Overlapping pair projectors on a graph of six sites and seven bonds

Each site has d states, and Pᵢⱼ projects two sites on the pair state (i,j) = Σₖ|kk⟩/√d. Enclose the lowest eigenvalue E₀ of
  (a) H = −2P₁₂ − 2P₁₃ − 2P₂₃ − 3P₂₄ − 3P₃₄ − 3P₄₅ − 3P₄₆, with d = 3
  (b) H = −3P₁₂ − 3P₁₃ − 3P₂₃ − P₂₄ − P₃₄ − 2P₄₅ − 2P₄₆, with d = 3
  (c) H = −3P₁₂ − 3P₁₃ − 4P₂₃ − P₂₄ − P₃₄ − 4P₄₅ − 4P₄₆, with d = 3

Bounds, including intermediate ones, are rounded outwards (lower ones down, upper ones up). Percentages come from the rounded numbers as printed.

(a) Giving each term its own lowest eigenvalue, E₀ ≥ −18. Two projectors that share a site obey PP′P = P/d², so their ranges overlap by 1/d. Divide each bond's coupling into weights w for its two ends. Around one site, Σ wP is then at most the top eigenvalue of the Gram matrix with diagonal w and other entries √(ww′)/d. That matrix is diagonal plus rank one, so a number λ, no less than any w, is at least that eigenvalue if Σ w/(dλ − (d − 1)w) ≤ 1. Split −H into the left sides of
  P₁₂ + P₁₃ ≤ 4/3, as 1/2 + 1/2 = 1
  P₁₂ + P₂₃ + (1/2)P₂₄ ≤ 1.46, as 1/2.38 + 1/2.38 + 0.5/3.38 ≤ 0.9883
  P₁₃ + P₂₃ + (1/2)P₃₄ ≤ 1.46, as 1/2.38 + 1/2.38 + 0.5/3.38 ≤ 0.9883
  (5/2)P₂₄ + (5/2)P₃₄ + 3P₄₅ + 3P₄₆ ≤ 5.53, as 2.5/11.59 + 2.5/11.59 + 3/10.59 + 3/10.59 ≤ 0.9980
So E₀ ≥ −587/60 ≥ −9.7834.

For an upper bound, take a + b + c with a = (1,2)(3,4)(5,6), b = (1,3)(2,4)(5,6), c = (1,2)(3,5)(4,6). Two such products, drawn together, form loops, and overlap by d^(loops − pairs). Pᵢⱼ multiplies that by 1 if i and j are an odd number of steps apart on a loop, by 1/d if an even number, and by 1/d² if on different loops. So
  ⟨a|H|a⟩ = −(5 + 13/9) = −58/9
  ⟨a|b⟩ = 1/3, ⟨a|H|b⟩ = −(1/3)(10 + 2/3 + 6/9) = −34/9
  ⟨a|c⟩ = 1/3, ⟨a|H|c⟩ = −(1/3)(8 + 3/3 + 7/9) = −88/27
  ⟨b|H|b⟩ = −(5 + 13/9) = −58/9
  ⟨b|c⟩ = 1/9, ⟨b|H|c⟩ = −(1/9)(13 + 5/3) = −44/27
  ⟨c|H|c⟩ = −(5 + 13/9) = −58/9
and ⟨H⟩ = [−58/9 + 2·(−34/9) + 2·(−88/27) − 58/9 + 2·(−44/27) − 58/9]/[1 + 2·(1/3) + 2·(1/3) + 1 + 2·(1/9) + 1] = −330/41 ≤ −8.0487.

Hence −9.7834 ≤ E₀ ≤ −8.0487, a gap of 29% of the trial energy's depth below the spectrum's mean (at −2). Numerically (uncertified) E₀ ≈ −9.0864, so the upper bound has 60% of the slack.

(b) Term by term, E₀ ≥ −15. Split −H into the left sides of
  (3/2)P₁₂ + (3/2)P₁₃ ≤ 2, as 1.5/3 + 1.5/3 = 1
  (3/2)P₁₂ + (3/2)P₂₃ + (1/2)P₂₄ ≤ 2.11, as 1.5/3.33 + 1.5/3.33 + 0.5/5.33 ≤ 0.9948
  (3/2)P₁₃ + (3/2)P₂₃ + (1/2)P₃₄ ≤ 2.11, as 1.5/3.33 + 1.5/3.33 + 0.5/5.33 ≤ 0.9948
  (1/2)P₂₄ + (1/2)P₃₄ + 2P₄₅ + 2P₄₆ ≤ 2.87, as 0.5/7.61 + 0.5/7.61 + 2/4.61 + 2/4.61 ≤ 0.9991
So E₀ ≥ −9.09.

For an upper bound, take a + b + c with a = (1,2)(3,5)(4,6), b = (1,3)(2,5)(4,6), c = (1,5)(2,3)(4,6). So
  ⟨a|H|a⟩ = −(5 + 10/9) = −55/9
  ⟨a|b⟩ = 1/3, ⟨a|H|b⟩ = −(1/3)(8 + 3/3 + 4/9) = −85/27
  ⟨a|c⟩ = 1/3, ⟨a|H|c⟩ = −(1/3)(8 + 3/3 + 4/9) = −85/27
  ⟨b|H|b⟩ = −(5 + 10/9) = −55/9
  ⟨b|c⟩ = 1/3, ⟨b|H|c⟩ = −(1/3)(8 + 3/3 + 4/9) = −85/27
  ⟨c|H|c⟩ = −(5 + 10/9) = −55/9
and ⟨H⟩ = [−55/9 + 2·(−85/27) + 2·(−85/27) − 55/9 + 2·(−85/27) − 55/9]/[1 + 2·(1/3) + 2·(1/3) + 1 + 2·(1/3) + 1] = −67/9 ≤ −7.4444.

Hence −9.09 ≤ E₀ ≤ −7.4444, a gap of 28% of the trial energy's depth below the spectrum's mean (at −5/3). Numerically E₀ ≈ −8.0915, so the lower bound has 61% of the slack.

(c) Term by term, E₀ ≥ −20. Split −H into the left sides of
  P₁₂ + P₁₃ ≤ 4/3, as 1/2 + 1/2 = 1
  2P₁₂ + 2P₂₃ + (1/2)P₂₄ ≤ 2.77, as 2/4.31 + 2/4.31 + 0.5/7.31 ≤ 0.9965
  2P₁₃ + 2P₂₃ + (1/2)P₃₄ ≤ 2.77, as 2/4.31 + 2/4.31 + 0.5/7.31 ≤ 0.9965
  (1/2)P₂₄ + (1/2)P₃₄ + 4P₄₅ + 4P₄₆ ≤ 5.52, as 0.5/15.56 + 0.5/15.56 + 4/8.56 + 4/8.56 ≤ 0.9989
So E₀ ≥ −1859/150 ≥ −12.3934.

For an upper bound, take 2a + 2b + c with a = (1,5)(2,3)(4,6), b = (1,6)(2,3)(4,5), c = (1,2)(3,5)(4,6). So
  ⟨a|H|a⟩ = −(8 + 12/9) = −28/3
  ⟨a|b⟩ = 1/3, ⟨a|H|b⟩ = −(1/3)(12 + 8/9) = −116/27
  ⟨a|c⟩ = 1/3, ⟨a|H|c⟩ = −(1/3)(11 + 3/3 + 6/9) = −38/9
  ⟨b|H|b⟩ = −(8 + 12/9) = −28/3
  ⟨b|c⟩ = 1/9, ⟨b|H|c⟩ = −(1/9)(16 + 4/3) = −52/27
  ⟨c|H|c⟩ = −(7 + 13/9) = −76/9
and ⟨H⟩ = [4·(−28/3) + 8·(−116/27) + 4·(−38/9) + 4·(−28/3) + 4·(−52/27) − 76/9]/[4 + 8·(1/3) + 4·(1/3) + 4 + 4·(1/9) + 1] = −3836/363 ≤ −10.5674.

Hence −12.3934 ≤ E₀ ≤ −10.5674, a gap of 22% of the trial energy's depth below the spectrum's mean (at −20/9). Numerically E₀ ≈ −11.3367, so the lower bound has 58% of the slack.